Bounds on the lowest ²Σ⁺ and ⁴Σ⁺ levels of LiH₅⁵⁺ (line, R = 1.5 bohr)

Three electrons move in the continuum around fixed nuclei: H(1), Li, H(2), H(3), H(4) and H(5) lie on a line in that order, with spacing R, where R = 1.5. In atomic units Ĥ = h₁ + h₂ + h₃ + 1/r₁₂ + 1/r₁₃ + 1/r₂₃, with h = −∇²/2 − 1/r_H(1) − 3/r_Li − 1/r_H(2) − 1/r_H(3) − 1/r_H(4) − 1/r_H(5). Energies omit the nuclear repulsion, 3·1/1.5 + 2·3/1.5 + 3·1/3 + 3/3 + 2·1/4.5 + 3/4.5 + 1/6 + 3/6 + 1/7.5 ≈ 9.911. The point group is C∞v, of whose rotations about the z axis only multiples of 45° are used to sort the states. In each of the sectors ²Σ⁺ (totally symmetric) and ⁴Σ⁺, the levels are E₀ ≤ E₁ ≤ …, with each multiplet counted once. Enclose E₀.

Bounds are rounded outwards (lower ones and ρ down, upper ones up). Percentage gaps come from the printed numbers.

The simplest bound unites the centres. With the hydrogen-like g_A = −∇²/2 − 8/r_A, h = (1/8)g_H(1) + (3/8)g_Li + (1/8)g_H(2) + (1/8)g_H(3) + (1/8)g_H(4) + (1/8)g_H(5), so dropping the repulsion and filling each g's shells gives at least −72 for doublets (1s² 2s) and −48 for quartets (1s 2s 2p). The states of h below −1.6 are counted by the eigenvalues above 1 of its Birman–Schwinger kernel. Expanding that in 1710 Sturmians, with a bound on the rest, shows that eigenvalue number 20 is at most 0.991, so there are only 19: 9×σ + 4×π + δ. Gaussian orbitals |i⟩ approximate those, and 5×σ + 2×π more allow for correlation. Bounds on their residuals prove h ≥ Σ eᵢ|i⟩⟨i| − 1.6(1 − P), where P projects on all 28. These are the main ones used below, with their radius about the centre of charge, their mean inverse distance from each kind of centre (which shows where they sit) and their e:

orbital | √⟨r²⟩ | ⟨1/r_H(1)⟩ | ⟨1/r_Li⟩ | ⟨1/r_H(2)⟩ | ⟨1/r_H(3)⟩ | ⟨1/r_H(4)⟩ | ⟨1/r_H(5)⟩ | e
1σ | 1.77 | 0.66 | 2.99 | 0.68 | 0.34 | 0.22 | 0.17 | −6.564
2σ | 1.32 | 0.39 | 0.71 | 1.30 | 0.72 | 0.36 | 0.23 | −3.729
3σ | 2.59 | 0.80 | 0.63 | 0.49 | 0.68 | 0.50 | 0.27 | −3.175
4σ | 2.70 | 0.65 | 0.65 | 0.52 | 0.59 | 0.61 | 0.33 | −3.003
1π | 2.1 | 0.51 | 0.85 | 0.60 | 0.35 | 0.23 | 0.17 | −2.910
5σ | 3.0 | 0.24 | 0.42 | 0.47 | 0.67 | 0.79 | 0.66 | −2.540
1δ | 2.7 | 0.35 | 0.46 | 0.44 | 0.33 | 0.24 | 0.18 | −1.876

Without repulsion a configuration has its bare energy, the sum of its e. Bazley's projection restores part of the repulsion: by Cauchy–Schwarz, 1/r₁₂ is at least the operator that is (Q r₁₂ Q)⁻¹ on a set Q of orbital pairs and 0 elsewhere. One use of it is to split Ĥ into pairs, as half the sum of hᵢ + hⱼ + 2/rᵢⱼ. Each term is then above −9.310 (³Σ⁺) as a triplet and −10.177 (¹Σ⁺) as a singlet. That gives (3/4)(−9.310 − 10.177) ≥ −14.616 for doublets, which have on average 3/2 pairs of each kind, and (3/2)(−9.310) ≥ −13.965 for quartets, whose three pairs are all triplets. With the three projected repulsions kept together, a state with an electron outside P is only known to lie above the other two electrons' bound plus that electron's −1.6. That is a ceiling on the bounds, at −11.565 − 1.6 = −13.165 for doublets and −9.741 − 1.6 = −11.341 for quartets. With all pairs in Q, the sectors with the lowest bounds are:

sector | lowest configuration | bare | configurations | E₀ ≥
²Σ⁺ | (1σ)² 2σ | −6.564 − 6.564 − 3.729 = −16.857 | 1464 | −14.303
²Π | (1σ)² 1π | −6.564 − 6.564 − 2.910 = −16.038 | 1572 | −13.261
²Δ | (1σ)² 1δ | −6.564 − 6.564 − 1.876 = −15.004 | 773 | ceiling
⁴Σ⁺ | 1σ 2σ 3σ | −6.564 − 3.729 − 3.175 = −13.468 | 589 | −12.104
⁴Π | 1σ 2σ 1π | −6.564 − 3.729 − 2.910 = −13.203 | 726 | −11.571
⁴Σ⁻ | 1σ (1π)² | −6.564 − 2.910 − 2.910 = −12.384 | 323 | ceiling
⁴Δ | 1σ 2σ 1δ | −6.564 − 3.729 − 1.876 = −12.169 | 337 | ceiling
⁴Φ | 1σ 1π 1δ | −6.564 − 2.910 − 1.876 = −11.350 | 104 | ceiling

The next bare energies in ²Σ⁺ are (1σ)² 3σ at −16.303, (1σ)² 4σ at −16.131 and (1σ)² 5σ at −15.668. The next bare energies in ⁴Σ⁺ are 1σ 2σ 4σ at −13.296, 1σ 2σ 5σ at −12.833 and 1σ 3σ 4σ at −12.742. With Q limited to pairs of the lowest orbitals (57 s in all), the ceiling and the first two levels' bounds are:

orbitals | ²Σ⁺ ceiling | E₀ ≥ | E₁ ≥ | ⁴Σ⁺ ceiling | E₀ ≥ | E₁ ≥
2 | −13.352 | −14.928 | −14.756 | −11.370 | −12.946 | −12.774
3 | −13.348 | −14.752 | −14.472 | −11.364 | −12.768 | −12.305
4 | −13.318 | −14.468 | −14.259 | −11.359 | −12.300 | −12.158
7 | −13.303 | −14.451 | −14.066 | −11.357 | −12.146 | −11.975
11 | −13.296 | −14.440 | −14.054 | −11.351 | −12.133 | −11.921
19 | −13.285 | −14.429 | −14.042 | −11.350 | −12.126 | −11.906
23 | −13.269 | −14.410 | −14.020 | −11.347 | −12.116 | −11.897
28 | −13.165 | −14.303 | −13.912 | −11.341 | −12.104 | −11.874

For a normalized ψ of K symmetrized correlated Gaussians, λ = ⟨Ĥ⟩ is an upper bound and r = (Ĥ − λ)ψ is the residual. If λ < ρ ≤ E₁, then (Ĥ − E₀)(Ĥ − ρ) ≥ 0, which gives Temple's E₀ ≥ λ − ‖r‖²/(ρ − λ). Even with half its kinetic energy, h is certified to stay above −14. So with T the electrons' kinetic energy and any s > 0, Ĥ + c ≥ (T + s)/2 for c = 42 + s/2. Dividing the product by Ĥ + c discounts the residual's short wavelengths, and gives the weighted bound E₀ ≥ λ − μ(ρ + c)/(ρ − λ) for a certified μ ≥ 2⟨r|(T + s)⁻¹|r⟩. Both norms are rounded up far enough to cover the rounding of λ.

²Σ⁺ has ρ = −13.912, s = 10 and c = 47:

K | λ | ‖r‖² | μ | Temple's bound | weighted bound | seconds
2 | −13.756 | 36.8 | 0.422 | no bound | no bound | 0.2
4 | −13.907 | 26.0 | 0.190 | no bound | no bound | 0.4
8 | −14.027 | 19.8 | 0.125 | −186.3 | −49.993 | 1.0
16 | −14.091 | 15.0 | 0.0660 | −97.9 | −26.292 | 2.2
32 | −14.121 | 10.2 | 0.0263 | −63.0 | −18.285 | 6.2
64 | −14.133 | 5.74 | 0.00906 | −40.2 | −15.490 | 20
128 | −14.137 | 2.93 | 0.00258 | −27.2 | −14.517 | 77

In the last row ρ − λ = 0.225, so the weighted bound subtracts 0.00258·33.088/0.225 ≤ 0.380.

⁴Σ⁺ has ρ = −11.874, s = 10 and c = 47:

K | λ | ‖r‖² | μ | Temple's bound | weighted bound | seconds
2 | −11.662 | 25.4 | 0.385 | no bound | no bound | 0.2
4 | −11.805 | 18.2 | 0.165 | no bound | no bound | 0.4
8 | −11.922 | 14.5 | 0.123 | −314.1 | −101.933 | 1.0
16 | −11.996 | 9.98 | 0.0798 | −93.8 | −34.972 | 2.2
32 | −12.043 | 9.09 | 0.0460 | −65.9 | −21.604 | 5.9
64 | −12.066 | 5.84 | 0.0204 | −42.5 | −15.799 | 20
128 | −12.075 | 3.65 | 0.00618 | −30.3 | −13.155 | 75

In the last row ρ − λ = 0.201, so the weighted bound subtracts 0.00618·35.126/0.201 ≤ 1.080.

Here are the lower bounds together. In brackets is each one's gap to the best upper bound, relative to the ionization energy (the ion's ground energy, from a separate trial function, less this level's upper bound: −11.409 + 14.137 = 2.728 for ²Σ⁺) and the mean electron repulsion (1.235 for ⁴Σ⁺).

method | ²Σ⁺ | ⁴Σ⁺
united centres | −72 (2121%) | −48 (2909%)
bare | −16.857 (100%) | −13.468 (113%)
pairs | −14.616 (18%) | −13.965 (153%)
Bazley, 28 orbitals | −14.303 (6.1%) | −12.104 (2.3%)
Temple | −27.2 (479%) | −30.3 (1476%)
weighted | −14.517 (14%) | −13.155 (87%)
E₀ ∈ | [−14.303, −14.137] | [−12.104, −12.075]

⁴Σ⁺ − ²Σ⁺ is in [2.033, 2.228], and the first row whose bound on ⁴Σ⁺ proves that order is "bare". Adding at least 9.911 for the centres puts ²Σ⁺ above −4.392, at least 3.330 above separated ground-state Li⁺ + H + H⁺ + H⁺ + H⁺ + H⁺ (at most −(3 − 5/16)² − 1/2 ≤ −7.722, by a screened 1s² trial function). Adding at least 9.911 for the centres puts ⁴Σ⁺ above −2.193, at least 3.307 above separated ground-state Li²⁺ + H + H + H⁺ + H⁺ + H⁺ (−9/2 − 1/2 − 1/2 = −5.5). The lowest doublet is ²Σ⁺, as the same methods give ²Π ≥ −13.261 and at least −13.165 in every other sector. The lowest quartet is ⁴Σ⁺, as the same methods give ⁴Π ≥ −11.571 and at least −11.341 in every other sector. The last trial functions have these means, which are not bounds (Σ runs over the electrons or their pairs, and equivalent centres are averaged):

state | kinetic energy | r₁₂ | Σ1/rᵢⱼ | Σ1/r_H(1) | Σ1/r_Li | Σ1/r_H(2) | Σ1/r_H(3) | Σ1/r_H(4) | Σ1/r_H(5)
²Σ⁺ | 8.110 | 2.41 | 2.296 | 1.580 | 5.737 | 2.124 | 1.753 | 1.172 | 0.705
⁴Σ⁺ | 6.566 | 3.12 | 1.235 | 1.346 | 3.922 | 2.333 | 1.825 | 1.630 | 0.978